Necessary and sufficient conditions for the tail 1/r⁸ with interior 5 − 4r² to bind

In the continuum in three dimensions, H = −∇² − g v(r) (ħ = 1, mass ½), with v(r) = 5 − 4r² for r < 1 and v(r) = 1/r⁸ beyond. For angular momenta ℓ = 0, 1, 4, 5, 6, 7 and 15, bound the coupling at which the first bound state appears.

Bounds and their coefficients are rounded outwards (lower bounds down, sufficient couplings up). The table of lower bounds and the errors come from the printed numbers.

With t = ln r and λ = ℓ + ½, a sector binds exactly when some w(t), which stands for √r times the radial function, has ∫(w′² + λ²w²) dt < g∫q w² dt, where q = r²v. Hölder's inequality and the sharp Sobolev inequality on the line then require g^p I(p) ≥ C(2λ)^(2p−1), with I(p) = ∫q^p dt and C = p^p Γ(p)²/((p − 1)^(p−1) Γ(2p)) (Glaser–Martin–Grosse–Thirring). p = 1 is Bargmann's condition.

I(1) = ∫₀¹ [5r − 4r³] dr + ∫₁^∞ dr/r⁷ = 5/2 − 1 + 1/6 = 5/3 ≈ 1.66667, so g ≥ 6λ/5
I(5/4) ≈ 1.603602, so g ≥ 1.7671λ^(6/5)
I(3/2) ≈ 1.59335, so g ≥ 1.8720λ^(4/3)
I(2) = ∫₀¹ [25r³ − 40r⁵ + 16r⁷] dr + ∫₁^∞ dr/r¹³ = 25/4 − 20/3 + 2 + 1/12 = 5/3 ≈ 1.66667, so g ≥ 1.7888λ^(3/2)
I(3) = ∫₀¹ [125r⁵ − 300r⁷ + 240r⁹ − 64r¹¹] dr + ∫₁^∞ dr/r¹⁹ = 125/6 − 75/2 + 24 − 16/3 + 1/18 = 37/18 ≈ 2.05556, so g ≥ 1.5186λ^(5/3)
I(4) = ∫₀¹ [625r⁷ − 2000r⁹ + 2400r¹¹ − 1280r¹³ + 256r¹⁵] dr + ∫₁^∞ dr/r²⁵ = 625/8 − 200 + 200 − 640/7 + 16 + 1/24 = 115/42 ≈ 2.73810, so g ≥ 1.3339λ^(7/4)
I(6) = ∫₀¹ [15625r¹¹ − 75000r¹³ + 150000r¹⁵ − 160000r¹⁷ + 96000r¹⁹ − 30720r²¹ + 4096r²³] dr + ∫₁^∞ dr/r³⁷ = 15625/12 − 37500/7 + 9375 − 80000/9 + 4800 − 15360/11 + 512/3 + 1/36 = 3730/693 ≈ 5.38240, so g ≥ 1.1270λ^(11/6)
p → ∞ is Hardy's bound. q peaks at r ≈ 0.791, where dq/dr = 10r − 16r³ vanishes, and q ≤ 1.5625 gives g ≥ 16λ²/25.

The resulting lower bounds on g are:
ℓ | p = 1 | 5/4 | 3/2 | 2 | 3 | 4 | 6 | ∞
0 | 0.600 | 0.7691 | 0.742 | 0.632 | 0.478 | 0.396 | 0.316 | 0.160
1 | 1.80 | 2.87 | 3.21 | 3.286 | 2.98 | 2.71 | 2.37 | 1.44
4 | 5.40 | 10.7 | 13.9 | 17.0 | 18.62 | 18.54 | 17.7 | 12.9
5 | 6.60 | 13.6 | 18.1 | 23.0 | 26.02 | 26.34 | 25.65 | 19.3
6 | 7.80 | 16.7 | 22.7 | 29.6 | 34.3 | 35.29 | 34.85 | 27.0
7 | 9.00 | 19.8 | 27.4 | 36.7 | 43.6 | 45.33 | 45.31 | 36.0
15 | 18.6 | 47.3 | 72.3 | 109 | 146 | 161 | 171.4 | 153

As v never rises, the s wave also needs √g ∫√v dr ≥ π/2 (Calogero–Cohn), and ∫√v dr ≈ 2.21727 gives g ≥ 0.501. Martin's s-wave condition is g² ∫v dr ∫r²v dr ≥ 1. Here ∫v dr = 5 − 4/3 + 1/7 = 80/21 ≈ 3.80952 and ∫r²v dr = 5/3 − 4/5 + 1/5 = 16/15 ≈ 1.06667, so g ≥ 0.496.

Any trial w gives a sufficient coupling, the left side's integral over the right's. Calogero's has a kink at r = R, and the Sobolev optimizers are smooth.
ℓ = 0: √min(r/R, R/r) with R = 0.66 gives 1/1.1635, or 0.860. √sech(ln(r/0.61)) gives (3π/8)/1.48472, or 0.794.
ℓ = 1: min(r/R, R/r)^(3/2) with R = 0.71 gives 3/0.71443, or 4.20. sech(3 ln(r/0.66)/2) gives 4/1.18295, or 3.382.
ℓ = 4: min(r/R, R/r)^(9/2) with R = 0.76 gives 9/0.31846, or 28.3. sech²(9 ln(r/0.72)/4) gives (72/5)/0.759521, or 18.960.
ℓ = 5: min(r/R, R/r)^(11/2) with R = 0.77 gives 11/0.26703, or 41.2. sech³(11 ln(r/0.72)/6) gives (704/35)/0.752898, or 26.72.
ℓ = 6: min(r/R, R/r)^(13/2) with R = 0.78 gives 13/0.22942, or 56.7. sech³(13 ln(r/0.73)/6) gives (832/35)/0.665359, or 35.73.
ℓ = 7: min(r/R, R/r)^(15/2) with R = 0.77 gives 15/0.20111, or 74.6. sech³(5 ln(r/0.74)/2) gives (192/7)/0.594560, or 46.14.
ℓ = 15: min(r/R, R/r)^(31/2) with R = 0.79 gives 31/0.099948, or 311. sech⁸(31 ln(r/0.75)/16) gives (1015808/12155)/0.479088, or 174.44.

A validated node count gives the true thresholds, and relative errors are measured from the middle of its interval. The table has them for the better upper bound and for the best finite p above. Its last columns share out the latter's loss, unless that is negligible, between the two inequalities, in the true state (uncertified).
ℓ | between | upper bound's error | p | its error | Hölder's share | Sobolev's
0 | 0.77909 and 0.77910 | 1.9% | 5/4 | 1.3% | 82% | 18%
1 | 3.3569 and 3.3570 | 0.75% | 2 | 2.1% | 77% | 23%
4 | 18.8757 and 18.8758 | 0.45% | 3 | 1.4% | 75% | 25%
5 | 26.609 and 26.610 | 0.42% | 4 | 1.0% | 74% | 26%
6 | 35.618 and 35.619 | 0.31% | 4 | 0.92% | 74% | 26%
7 | 45.903 and 45.904 | 0.52% | 4 | 1.2% | 70% | 30%
15 | 174.121 and 174.122 | 0.18% | 6 | 1.6% | 61% | 39%